Bounds on the pair-binding energy of a 10-site piece of the triangular lattice in the attractive Hubbard model

The sites, with one orbital each, lie on a triangular grid:

 1   2   3   4
   5       6   7
         8   9  10

The 15 nearest-neighbour bonds are 1–2–3–4, 6–7, 8–9–10, 1–5, 2–5, 3–6, 4–6, 4–7, 6–8, 6–9, 7–9 and 7–10. The Hamiltonian is H = −t Σ hᵢⱼ + Σ εᵢnᵢ + U Σ nᵢ↑nᵢ↓, where hᵢⱼ = Σσ (c†ᵢσ cⱼσ + h.c.) hops along a bond. Here t = 1 and U = −1, so energies are in units of t. The site energy εᵢ is 2 on site 10, and 0 elsewhere.

E(N) is the lowest energy of this finite lattice model with N electrons and any spin. We bound Δ = E(8) + E(6) − 2E(7).

Bounds are rounded outwards (lower ones down, upper ones up). Differences and percentages come from the printed numbers.

The one-electron levels are −3.3922, −2.1597, −1.0843, −0.3793, 0.4914, 1, 1.3598, 1.5143, 1.9282 and 2.7217, so seven free electrons leave an open shell, with one in the orbital at −0.3793. Site by site, the frontier orbital is (0.13, −0.08, −0.28, 0.21, 0.13, −0.23, 0.59, −0.61, 0.003, 0.25) at −0.3793.

energy | N = 6 | N = 7 | N = 8 | second difference
free electrons | −13.2724 | −13.6517 | −14.0310 | 0.0000
least interaction energy | −3 | −3 | −4 | −1
best determinant found (upper bounds) | −14.290 | −14.908 | −15.809 | −0.283
Lanczos vector (upper bounds) | −14.388 | −15.010 | −15.923 | −0.291

The Lanczos vectors have spins 0, 1/2 and 0. To prove Δ < 0, a lower bound on E(7) must exceed the mean of its neighbours' upper bounds, −15.1555. For each N we minimize ⟨H⟩ over moments for which ⟨A†B⟩ is a positive semidefinite matrix and ⟨A†(Σnᵢ − N)⟩ = 0, averaging over the symmetry (1↔5), and verify the dual solution in interval arithmetic. For N = 7 every multiplet has a member with total Sᶻ = ½, so that is fixed too. Rung 0 draws A and B from 1, cᵢσ, nᵢ, nᵢ↑nᵢ↓, cᵢ↑cᵢ↓ and the spins Sᵢ, and each later rung adds a family, all together with adjoints, spin-rotated images and i ↔ j.

rung | added | most moments | seconds | E(6) ≥ | E(7) ≥ | E(8) ≥ | Δ ≥ | Δ ≤
0 | – | 505 | 0.3 | −16.273 | −16.652 | −18.031 | −4.284 | 2.993
1 | nᵢ↓cᵢ↑ on the 10 sites | 725 | 0.6 | −14.476 | −15.129 | −16.027 | −0.483 | −0.053
2 | c†ⱼ↓cᵢ↑cᵢ↓ on the 15 bonds | 2050 | 7.1 | −14.450 | −15.084 | −16.004 | −0.434 | −0.143
3 | nᵢcⱼ↑ on the 15 bonds | 4127 | 33 | −14.407 | −15.040 | −15.954 | −0.341 | −0.231

Rung 1 is the first to prove Δ < 0, so no chemical potential makes N = 7 the ground state. Moving one electron between two separate copies that hold 7 each lowers their total energy by 0.231 to 0.341. The last brackets on the three energies are 0.019, 0.030 and 0.031 wide, which makes that on Δ 0.110 wide, or 38% of the trial states' |Δ|.

Rung 2 gives these bounds when it is told less about the sector. With only the mean number fixed, it admits an equal mixture of 6 and 8 electrons, so no list of operators could prove Δ < 0.

rung 2 with | E(6) ≥ | E(7) ≥ | E(8) ≥ | Δ ≥ | Δ ≤
no condition on Sᶻ | −14.450 | −15.318 | −16.004 | −0.434 | 0.325
only ⟨Σnᵢ⟩ = N | −14.451 | −15.319 | −16.004 | −0.435 | 0.327

These are some of the last rung's uncertified moments, with the symmetry-averaged trial states' in brackets.

moment | N = 6 | N = 7 | N = 8
⟨n₁⟩ | 0.654 (0.656) | 0.670 (0.671) | 0.690 (0.689)
⟨n₂⟩ | 0.730 (0.728) | 0.741 (0.736) | 0.736 (0.731)
⟨n₃⟩ | 0.838 (0.843) | 0.917 (0.922) | 1.025 (1.026)
⟨n₄⟩ | 0.734 (0.736) | 0.805 (0.802) | 0.790 (0.777)
⟨n₆⟩ | 0.587 (0.586) | 0.624 (0.622) | 0.662 (0.660)
⟨n₇⟩ | 0.418 (0.410) | 0.770 (0.770) | 1.167 (1.181)
⟨n₈⟩ | 0.398 (0.390) | 0.808 (0.805) | 1.223 (1.239)
Σ⟨nᵢ↑nᵢ↓⟩ | 1.261 (1.227) | 1.532 (1.475) | 2.085 (2.032)

Around other electron numbers, rung 2 gives:

N | E(N) ≥ | E(N) ≤ | Δ ≥ | trial Δ | Δ ≤
3 | −9.184 | −9.172 | – | – | –
4 | −11.674 | −11.649 | 1.169 | 1.216 | 1.266
5 | −12.945 | −12.910 | −0.304 | −0.217 | −0.147
6 | −14.450 | −14.388 | 0.747 | 0.856 | 0.980
7 | −15.084 | −15.010 | −0.434 | −0.291 | −0.143
8 | −16.004 | −15.923 | 0.844 | 1.010 | 1.172
9 | −15.918 | −15.826 | −0.385 | −0.175 | 0.009
10 | −16.033 | −15.904 | 0.421 | 0.673 | 0.931
11 | −15.469 | −15.309 | – | – | –